H₄³⁺ as a rhombus: a lower bound from the local energy, built term by term

An electron moves around these fixed nuclei, with positions (x, y, z) in bohr:
  1: charge 1 at (2.44, 0, 0)
  2: charge 1 at (−2.44, 0, 0)
  3: charge 1 at (0, 1.4, 0)
  4: charge 1 at (0, −1.4, 0)
E is the ground-state energy. In atomic units, without the constant repulsion between the nuclei, H = −∇²/2 + V, where V is the sum over the nuclei of −(charge)/(distance from the nucleus). Write Δ for ∇².
A variational calculation with many Gaussians gives E ≈ −1.7341 (computed). The task is to prove a lower bound without a basis set.

Terms that are alike share a coefficient, and are written as sums:
  Σ is over all the nuclei
  Σ_A is over nuclei 1 and 2
  Σ_B is over nuclei 3 and 4
  Σ_K is over the pairs (1, 3), (1, 4), (2, 3) and (2, 4), 2.8 apart
  Σ_L is over the pair (3, 4), 2.8 apart
Inside a sum, a is the electron's distance from the first nucleus and b from the second. So |∇a| = 1 and Δa = 2/a, and c = ∇a·∇b is the cosine of the angle between the directions to the two nuclei. Also r² = x² + y² + z².

The local energy of φ = exp(−S) is
  W = Hφ/φ = V + ΔS/2 − |∇S|²/2.
For any state ψ, integration by parts gives ⟨ψ|H − W|ψ⟩ = ∫|∇ψ − ψ∇φ/φ|²/2 ≥ 0, so E ≥ inf W (Barta's inequality). Here S must be finite inside the region. It may have cusps, but no kink across a surface, which would add a delta function to W. W is concave in the coefficients of S, so optimizing them is a convex problem with one constraint for each configuration, and only a few constraints are active. Adding a multiple of f to S changes W at the rate Δf/2 − ∇S·∇f. It can raise the best bound by at most its coefficient times the sum of these rates, weighted by the active constraints' Lagrange multipliers. Limits are for ε → 0⁺. Where W diverges, the constraint is that its leading coefficient is not negative, and the rates are those of that coefficient. The rates use the printed coefficients. Multipliers and optimized values are only computed. The multipliers add up to 1, apart from those where W diverges, and negligible ones are left out. “Proved” means that W ≥ the bound was verified for all configurations by interval arithmetic on boxes, with 1/r as a coordinate far away, and with each pole bounded through its coefficient. Proved bounds are rounded down, and the gaps and their percentages come from the bounds and E as printed.

Start with S = α Σ_A(a) + β Σ_B(a), a product of orbitals on all the nuclei. W's poles at the nuclei must not be negative, so α ≥ 1 and β ≥ 1. But far away all the ∇a are parallel, so |∇S|² tends to at least 16, and the best bound is only −8. S needs each cusp only near its own nucleus.

Each new term comes from a scan of simple ones, with additive constants sized from the variational calculation. Every candidate in turn is added, with all the coefficients roughly optimized, and one is picked by how close its bound comes to the computed E, with a penalty for a long formula. The other candidates shown are sampled afterwards, favouring those that gain, but leaving out any that beat it or nearly tie. Pairs of the candidates shown are tried too, though some may be skipped. A pair is kept only if it looks clearly better than those tried that include the term picked and have no tiny coefficient. The search also tries dropping a term that it added earlier, or changing any additive constant in it. These tries are reported only when they are adopted.

Round 1. About 150 candidates are tried for a term γf, including these:
  f = Σ_L(1/(a + b)), Δf = Σ_L(−2/(a(a + b)²) − 2/(b(a + b)²) + 4(1 + c)/(a + b)³).
  f = ln(0.7 Σ_A(exp(−0.8a)) + Σ_B(exp(−0.8a))).
  f = y²/√(0.5 + r²), Δf = −7y²/((0.5 + r²)√(0.5 + r²)) + 3r²y²/((0.5 + r²)²√(0.5 + r²)) + 2/√(0.5 + r²).
  f = Σ_L(ln(a + b)), Δf = Σ_L(2/(a(a + b)) + 2/(b(a + b)) − 2(1 + c)/(a + b)²).
  f = 1/(5 + r²), Δf = 8r²/(5 + r²)³ − 6/(5 + r²)².
  f = Σ_K(ln(5 + ab)), Δf = Σ_K(2a/(b(5 + ab)) + 2b/(a(5 + ab)) + 2c/(5 + ab) − a²/(5 + ab)² − b²/(5 + ab)² − 2abc/(5 + ab)²).
  f = Σ_K(1/(a + b)), Δf = Σ_K(−2/(a(a + b)²) − 2/(b(a + b)²) + 4(1 + c)/(a + b)³).
With all the coefficients optimized again:
  f | best γ | bound
  Σ_L(1/(a + b)) | −4.1 | −5.29
  ln(0.7 Σ_A(exp(−0.8a)) + Σ_B(exp(−0.8a))) | −1.5 | −1.79
  y²/√(0.5 + r²) | no gain (meaning under about 1% of what is left to gain)
  Σ_L(ln(a + b)) | 2.2 | −5.20
  1/(5 + r²) | no gain
  Σ_K(ln(5 + ab)) | 1.7 | −1.96
  Σ_K(1/(a + b)) | −9.0 | −3.44
Keep ln(0.7 Σ_A(exp(−0.8a)) + Σ_B(exp(−0.8a))), so that S = α Σ_A(a) + β Σ_B(a) + γ ln(0.7 Σ_A(exp(−0.8a)) + Σ_B(exp(−0.8a))).
With γ = −1.52, β = 0.06 and α = 0.1, E ≥ −1.794 is proved, which leaves a gap of 0.060 to the computed E.

Round 2. About 140 candidates are tried for a term δf, including these:
  f = Σ_L(1/(a + b)).
  f = y²/√(0.5 + r²).
  f = x²/√(2 + r²), Δf = −7x²/((2 + r²)√(2 + r²)) + 3r²x²/((2 + r²)²√(2 + r²)) + 2/√(2 + r²).
  f = √(5 + r²), Δf = 3/√(5 + r²) − r²/((5 + r²)√(5 + r²)).
  f = y²/(2 + r²)², Δf = 2/(2 + r²)² − 28y²/(2 + r²)³ + 24r²y²/(2 + r²)⁴.
  f = x²/√(0.5 + r²), Δf = −7x²/((0.5 + r²)√(0.5 + r²)) + 3r²x²/((0.5 + r²)²√(0.5 + r²)) + 2/√(0.5 + r²).
With all the coefficients optimized again:
  f | best δ | bound
  Σ_L(1/(a + b)) | 0.13 | −1.789
  y²/√(0.5 + r²) | 0.026 | −1.786
  x²/√(2 + r²) | 0.022 | −1.787
  √(5 + r²) | 0.61 | −1.758
  y²/(2 + r²)² | 0.22 | −1.779
  x²/√(0.5 + r²) | 0.013 | −1.786
Keep √(5 + r²), so that S = α Σ_A(a) + β Σ_B(a) + γ ln(0.7 Σ_A(exp(−0.8a)) + Σ_B(exp(−0.8a))) + δ√(5 + r²).
With δ = 0.6, γ = −1.773, β = −0.13 and α = −0.052, E ≥ −1.759 is proved, which leaves a gap of 0.025.
At the optimum, the active constraints are:
  (1) (0.9, 0, 0), 1.5 from nucleus 1: multiplier 0.45
  (2) (1, 1.8, 0), 1.1 from nucleus 3: multiplier 0.23
  (3) (0, 1.92, 0), 0.52 from nucleus 3: multiplier 0.18
  (4) (0.6, 0, 1.7), 2.3 from nuclei 3 and 4: multiplier 0.14
  (5) (ε, 1.4, 0), on nucleus 3: εW → β − 0.638γ − 1 (to three digits), multiplier 0.087

Round 3. About 130 candidates are tried for a term ηf, including these:
  f = x²y²/(2 + r²)³, Δf = 2x²/(2 + r²)³ + 2y²/(2 + r²)³ − 66x²y²/(2 + r²)⁴ + 48r²x²y²/(2 + r²)⁵.
  f = Σ_K(1/(0.5 + ab)), Δf = Σ_K(−2a/(b(0.5 + ab)²) − 2b/(a(0.5 + ab)²) − 2c/(0.5 + ab)² + 2a²/(0.5 + ab)³ + 2b²/(0.5 + ab)³ + 4abc/(0.5 + ab)³).
  f = y²/√(5 + r²), Δf = −7y²/((5 + r²)√(5 + r²)) + 3r²y²/((5 + r²)²√(5 + r²)) + 2/√(5 + r²).
  f = ln(Σ(exp(−1.2a))), for which, with m for the sum, ∇m = Σ((−1.2 exp(−1.2a))∇a), Δm = Σ((1.44 − 2.4/a) exp(−1.2a)) and Δf = Δm/m − |∇m|²/m².
  f = Σ_K(1/(a + b)).
  f = x²/(5 + r²)², Δf = 2/(5 + r²)² − 28x²/(5 + r²)³ + 24r²x²/(5 + r²)⁴.
With all the coefficients optimized again:
  f | rates at (1), (2), (3), (4), (5) | weighted sum | best η | bound
  x²y²/(2 + r²)³ | 0.037, −0.023, 0.020, 0.0025, 0 | 0.015 | 0.069 | −1.7577
  Σ_K(1/(0.5 + ab)) | −0.13, 0.59, 1.8, 0.33, −23 | −1.6 | no gain
  y²/√(5 + r²) | 0.41, −0.72, −1.5, 0.35, 0 | −0.20 | no gain
  ln(Σ(exp(−1.2a))) | −0.00068, 0.44, −0.41, 0.81, −1.1 | 0.045 | 0.25 | −1.7486
  Σ_K(1/(a + b)) | −0.20, 0.17, 0.25, 0.19, −0.25 | −0.0011 | no gain
  x²/(5 + r²)² | −0.034, −0.0071, 0.013, 0.010, 0 | −0.013 | −0.53 | −1.7556
Keep ln(Σ(exp(−1.2a))), so that S = α Σ_A(a) + β Σ_B(a) + γ ln(0.7 Σ_A(exp(−0.8a)) + Σ_B(exp(−0.8a))) + δ√(5 + r²) + η ln(Σ(exp(−1.2a))).
With η = 0.25, δ = 0.56, γ = −2.29, β = −0.188 and α = −0.035, E ≥ −1.7489 is proved, which leaves a gap of 0.015.
At the optimum, the active constraints are:
  (1) (1.36, 0, 0.96), 1.4 from nucleus 1: multiplier 0.76
  (2) (0, 0.9, 1.3), 1.4 from nucleus 3: multiplier 0.16
  (3) (0, 1.64, 0), 0.24 from nucleus 3: multiplier 0.08
  (4) (ε, 1.4, 0), on nucleus 3: εW → β − 0.638γ − 1.09η − 1 (to three digits), multiplier 0.057

Round 4. About 130 candidates are tried for a term ζf, including these:
  f = Σ_K(ab/(5 + a + b)), Δf = Σ_K(2a/(b(5 + a + b)) + 2b/(a(5 + a + b)) + 2c/(5 + a + b) − 2a(2 + c)/(5 + a + b)² − 2b(2 + c)/(5 + a + b)² + 4ab(1 + c)/(5 + a + b)³).
  f = Σ_K((a − b)³), Δf = Σ_K(−6a²/b + 30a + 6b²/a − 30b − 12ac + 12bc).
  f = Σ_L((a − b)²/(a + b)²), Δf = Σ_L(4(a − b)/(a(a + b)²) − 4(a − b)/(b(a + b)²) + 4(1 − c)/(a + b)² − 4(a − b)²/(a(a + b)³) − 4(a − b)²/(b(a + b)³) + 12(1 + c)(a − b)²/(a + b)⁴).
  f = Σ_K(ln(5 + ab)).
  f = Σ_K(ln(2 + ab)), Δf = Σ_K(2a/(b(2 + ab)) + 2b/(a(2 + ab)) + 2c/(2 + ab) − a²/(2 + ab)² − b²/(2 + ab)² − 2abc/(2 + ab)²).
  f = ln(Σ(exp(−2a))), for which, with m for the sum, ∇m = Σ((−2 exp(−2a))∇a), Δm = Σ((4 − 4/a) exp(−2a)) and Δf = Δm/m − |∇m|²/m².
With all the coefficients optimized again:
  f | rates at (1), (2), (3), (4) | weighted sum | best ζ | bound
  Σ_K(ab/(5 + a + b)) | −0.051, −0.40, 1.4, 0.72 | 0.050 | 0.047 | −1.7476
  Σ_K((a − b)³) | −5.7, 15, −130, −47 | −15 | −0.00044 | −1.7432
  Σ_L((a − b)²/(a + b)²) | 0.088, 0.16, −2.0, −1.4 | −0.15 | −0.010 | −1.7481
  Σ_K(ln(5 + ab)) | −0.13, −0.57, 2.1, 1.1 | 0.041 | 0.035 | −1.7479
  Σ_K(ln(2 + ab)) | −0.29, −0.97, 4.2, 2.8 | 0.12 | 0.0064 | −1.7483
  ln(Σ(exp(−2a))) | 0.60, 0.86, −5.5, −2.0 | 0.040 | 0.013 | −1.7483
Keep Σ_K((a − b)³), so that S = α Σ_A(a) + β Σ_B(a) + γ ln(0.7 Σ_A(exp(−0.8a)) + Σ_B(exp(−0.8a))) + δ√(5 + r²) + η ln(Σ(exp(−1.2a))) + ζ Σ_K((a − b)³).
With ζ = −0.00044, η = 0.25, δ = 0.67, γ = −2.295, β = −0.2128 and α = −0.0624, E ≥ −1.7434 is proved, which leaves a gap of 0.0093.

So far, S = −0.0624 Σ_A(a) − 0.2128 Σ_B(a) − 2.295 ln(0.7 Σ_A(exp(−0.8a)) + Σ_B(exp(−0.8a))) + 0.67√(5 + r²) + 0.25 ln(Σ(exp(−1.2a))) − 0.00044 Σ_K((a − b)³)
gives E ≥ −1.7434. The gap is 0.54% of the binding energy, −E.

The search went further. Those steps are left out, as each gained little or was not proved, but they did lead to a better bound. The best one proved is E ≥ −1.7424, which leaves a gap of 0.0083, and comes from
  S = −0.0703 Σ_A(a) − 0.221 Σ_B(a) − 2.289 ln(0.7 Σ_A(exp(−0.8a)) + Σ_B(exp(−0.8a))) + 0.7√(5 + r²) + 0.24 ln(Σ(exp(−1.2a))) − 0.00046 Σ_K((a − b)³) + 0.02x²y²/(2 + r²)².